15 + 1 unequal charges on the sphere S² with the Coulomb repulsion 1/r

16 classical particles lie on the unit sphere in ℝ³: 15 of kind A with charge q = 1 and 1 of kind B with charge q = 2. A pair at chord distance r has the energy qq′ times 1/r. Enclose the lowest total energy E₀.

Bounds are rounded outwards (lower ones down, upper ones up). Unless stated otherwise, gaps come from the printed bounds.

With t = x·y = 1 − r²/2, two unit charges have f(t) = 1/(2 − 2t)^(1/2). The zonal polynomials of S² are P₁ = t, P₂ = (3t² − 1)/2, P₃ = (5t³ − 3t)/2, P₄ = (35t⁴ − 30t² + 3)/8, … By the addition theorem, Σ_ij z_i z_j P_k(t_ij) ≥ 0 for any weights z.

First take z = q. Then any h = Σ c_k P_k ≤ f with c₁, c₂, … ≥ 0 gives E₀ ≥ [289c₀ − 19h(1)]/2, as Σq = 17 and Σq² = 19. That is the Delsarte–Yudin problem for M = 289/19 ≈ 15.211 equal particles. If their low multipoles vanished, a particle's partners would have Σ t^j = M⟨t^j⟩ − 1, with the uniform average ⟨t^j⟩, that is −1, 4.0702, −1, 2.0421, −1, 1.1729, … The best h of degree m touches f at the nodes t of their Gauss or Radau rule, with weights w, and proves 9.5 Σ w f. The table uses the unrounded t and w.
m | t (w) | f(t) | lower bound
1 | −0.070 (14.21) | 0.6835 | 92.2
2 | −1 (3.49), 0.232 (10.72) | 0.5000, 0.8071 | 98.77
3 | −0.620 (6.85), 0.442 (7.36) | 0.5555, 0.9463 | 102.31
4 | −1 (1.46), −0.383 (6.86), 0.522 (5.9) | 0.5000, 0.6013, 1.023 | 103.410
5 | −0.832 (3.19), −0.208 (5.86), 0.557 (5.16) | 0.5224, 0.6433, 1.063 | 103.753

A single h touches f at the same t for all pairs, whatever their charges. Instead give pairs of the kinds a and b their own h_ab = c_ab + Σ G_k[a, b] P_k ≤ f. If the matrices G_k are positive semidefinite, each multipole term T_k = ½ Σ_ij q_i q_j G_k[a_i, a_j] P_k(t_ij) is nonnegative, and E is a constant plus Σ_pairs qq′(f − h_ab) + Σ T_k. A certificate of degree 4, checked in interval arithmetic, is
h_AA = 0.84432 + 0.5665 P₁ + 0.3324 P₂ + 0.1641 P₃ + 0.0538 P₄
h_AB = 0.82883 + 0.5166 P₁ + 0.2715 P₂ + 0.1112 P₃ + 0.0274 P₄
The lone B has no pair of its own, and G_k[B, B] = 0.4711, 0.2218, 0.0754, 0.014. The G_k pass an exact positivity test, with determinants 2.6×10⁻⁶, 1.4×10⁻⁵, 7.7×10⁻⁶, 2.4×10⁻⁶. The constant is qq′c_ab for each pair, less ½q² Σ_k G_k[a, a] for each particle:
E₀ ≥ 105 × 0.84432 + 30 × 0.82883 − 7.5 × 1.1168 − 2 × 0.7823 = 103.5779.

Semidefinite programs give the best certificates. The middle columns are the dual optimum's nearest shell with at least 0.05 partners, as t (partners), and are uncertified.
degree | A around A | A around B | lower bound | seconds
1 | −0.056 (14) | −0.122 (15) | 92.2 | 0.08
2 | 0.253 (10.56) | 0.156 (11.37) | 98.82 | 0.1
4 | 0.554 (5.72) | 0.391 (6.93) | 103.583 | 0.2
5 | 0.597 (4.84) | 0.406 (6.73) | 103.998 | 0.2
6 | 0.595 (4.83) | 0.456 (5.77) | 104.0343 | 0.3
10 | 0.597 (4.76) | 0.456 (5.77) | 104.0437 | 0.5
18 | 0.599 (4.72) | 0.453 (5.81) | 104.0480 | 0.9

The best of 800 numerical descents (point group C3v) has its nearest pairs in these ranges (up to four in a row).
pairs | t (partners) | energy of all such pairs
A around A | 0.68 to 0.63 (2), 0.56 to 0.54 (2.8), −0.01 to −0.21 (4.4), −0.29 (0.4) | 82.21044
A around B | 0.44 (6), −0.23 (3), −0.38 (3), −0.87 (3) | 21.91452
So 104.0480 ≤ E₀ ≤ 104.1250. Relative to the correlation energy (the 30.88 saved over random positions), the gap is 1.2% with a single h of degree 5, and with matrices 39% at degree 1, 17% at 2, 1.8% at 4, 0.41% at 5, 0.29% at 6, 0.26% at 10 and 0.25% at 18.

From unrounded values, the last gap comes from f − h on AA pairs (44%), T₃ (20%), T₄ (15%), T₆ (11%) and other terms, each no larger (10% in all). In the degree-18 certificate, the top eigenvectors of G₁, G₂, …, times the charges, weight a B 1.77, 1.53, 1.22, 0.77, 0.19, −1.52 times as much as an A, against the charge ratio 2.